Anharmonic zero-point energy of formyl chloride

In dimensionless normal coordinates q ∈ ℝ⁶, without rotational and Coriolis terms, model formyl chloride (SMILES O=CCl) by H = Σωᵢ(pᵢ² + qᵢ²)/2 + V₃ + V₄ + 4Σqᵢ⁶, with pᵢ = −i∂ᵢ. In cm⁻¹, ω₁ = 3048 (C–H stretch), ω₂ = 1848 (C–O stretch), ω₃ = 1328 (bend), ω₄ = 950 (bend), ω₅ = 724 (mixed) and ω₆ = 450 (mixed), and

V₃ = −321q₁³ − 55q₁²q₂ + 45q₁q₂² − 101q₁q₂q₃ + 195q₁q₃² + 100q₁q₃q₆ + 306q₁q₄² − 109q₂³ + 67q₂q₅² − 47q₂q₅q₆ − 57q₃²q₅ − 26q₅³ − 38q₅²q₆ − 25q₅q₆² − 13q₆³,
V₄ = 43q₁⁴ − 4.9q₁²q₂² + 40q₁²q₂q₃ − 118q₁²q₃² − 40q₁²q₃q₆ − 150q₁²q₄² − 4.1q₁²q₆² + 8.3q₂⁴ − 3.9q₂²q₄² − 12q₂²q₅² − 5.6q₂²q₆² + 7.5q₃⁴ + 26q₃²q₄² + 1.7q₃²q₅² + 19q₄⁴ − 1.5q₄²q₅² + 1.8q₅⁴ + 6.8q₅²q₆² + 0.66q₆⁴.

These are the leading terms, rounded, of a fit to B3LYP/def2-TZVPP gradients, and the sextic wall is added by hand. Bound the lowest eigenvalue E. All claims are about this model, not about experiment.

Bounds, including any figure marked "at least", are rounded outwards (lower ones down, upper ones up), and the threshold for t is rounded up. Widths and percentages come from the printed numbers.

The wall is needed. Without it, the potential along q = t(1, 0, 1, 0, 0, 0) is 2188t² − 126t³ − 67.5t⁴, negative beyond t = 4.84, so a wave packet moved out there has arbitrarily low energy.

The harmonic ground state has energy 4174, plus ¾(43 + 8.3 + 7.5 + 19 + 1.8 + 0.66) + ¼(−4.9 − 118 − 150 − 4.1 − 3.9 − 12 − 5.6 + 26 + 1.7 − 1.5 + 6.8) = −6.18 from V₄ and 45 from the wall. So E ≤ 4212.82. At second order, V₃'s mean slopes lower this by 208.5²/6096 + 157.5²/3696 + 80²/1448 + 38.5²/900 = 19.910, and its three-quantum states by 18.376 (8.452 from q₁³). The result, 4174.534, is no bound.

For polynomials Wᵢ(q), ‖(∂ᵢ + Wᵢ)ψ‖² ≥ 0 says that pᵢ² ≥ ∂ᵢWᵢ − Wᵢ². So E ≥ L if the potential plus Σωᵢ(∂ᵢWᵢ − Wᵢ²)/2 − L is a sum of squares. A semidefinite program finds W and Gram matrices of sizes 62 and 22, which are then made exact and checked. The slack is the distance from L to the best upper bound, 4173.75, relative to the 39.1 by which the harmonic state lies above that.

terms in Wᵢ | coefficients | L | slack | time
linear | 31 | 2983.6 | 3040% | 1.7 s
linear, and qᵢ², qᵢ³ | 42 | 3600.6 | 1470% | 1.3 s
any quadratic (without qᵢ³) | 116 | 3626.3 | 1400% | 1.5 s
cubic in qᵢ and one other mode | 162 | 4099.0 | 191% | 1.7 s
any cubic | 332 | 4153.5 | 52% | 6.0 s

Ritz's method gives E ≤ 4191.70 with up to 2 quanta (28 states), 4174.25 with up to 4 quanta (210 states), 4173.87 with up to 6 quanta (924 states) and 4173.75 with up to 10 quanta (8008 states).

The last certificate's largest terms are

W₁ ≈ 0.988q₁ − 0.103q₁² − 0.058 + 0.051q₄²
W₂ ≈ 1.006q₂ − 0.058 − 0.057q₂² − 0.021q₁q₃
W₃ ≈ 1.001q₃ + 0.081q₁q₃ − 0.046q₁²q₃ + 0.03q₁q₆
W₄ ≈ 0.992q₄ + 0.157q₁q₄ − 0.066q₁²q₄ + 0.027q₄³
W₅ ≈ 1.011q₅ − 0.073 + 0.04q₂q₅ − 0.04q₅q₆
W₆ ≈ 1.016q₆ − 0.052 + 0.05q₃ − 0.032q₃³

To first order, −321q₁³ calls for 3·(−321)/9144 = −0.11 as the coefficient of q₁² in W₁; the optimum has −0.10. The dual program is a relaxation: it minimizes the energy over moments of q that obey just these inequalities. The next table gives the fall in L when one Wᵢ alone is kept linear, and uncertified moments for linear W / cubic W / the best Ritz state.

mode | loss | ⟨q⟩ | ⟨q²⟩ | ⟨q⁴⟩
1 (3048) | 240 | −0.132 / 0.070 / 0.066 | 0.780 / 0.531 / 0.521 | 8.10 / 0.82 / 0.82
2 (1848) | 59 | 0.053 / 0.083 / 0.080 | 0.697 / 0.507 / 0.501 | 2.73 / 0.77 / 0.75
3 (1328) | 7.7 | −0.021 / −0.0003 / −0.0002 | 0.959 / 0.503 / 0.496 | 8.51 / 0.77 / 0.72
4 (950) | 9.8 | 0 | 0.822 / 0.495 / 0.488 | 9.48 / 0.75 / 0.70
5 (724) | 10 | 0.104 / 0.102 / 0.096 | 0.556 / 0.498 / 0.488 | 1.16 / 0.74 / 0.70
6 (450) | 6.1 | 0.039 / 0.077 / 0.071 | 0.889 / 0.488 / 0.476 | 2.40 / 0.71 / 0.66

Of the first row's slack, the second row (one-mode terms) removes 52%, and the fourth (those and pairs of modes) 94%. For this model of formyl chloride, 4153.5 ≤ E ≤ 4173.75, a width of 0.49% of E. The harmonic value 4174 is too high by at least 0.25, and the second-order one is too high by at least 0.78. With the wall raised from 4, the same methods give [4205, 4248] (width 43) at 12 and [4349, 4437] (width 88) at 40.

Gaps and ratios use the printed bounds unless stated. Intermediate decimals and uncertified values are each rounded from full precision. The final lower bound is the row 'any cubic', and needs its whole certificate, not just the terms printed.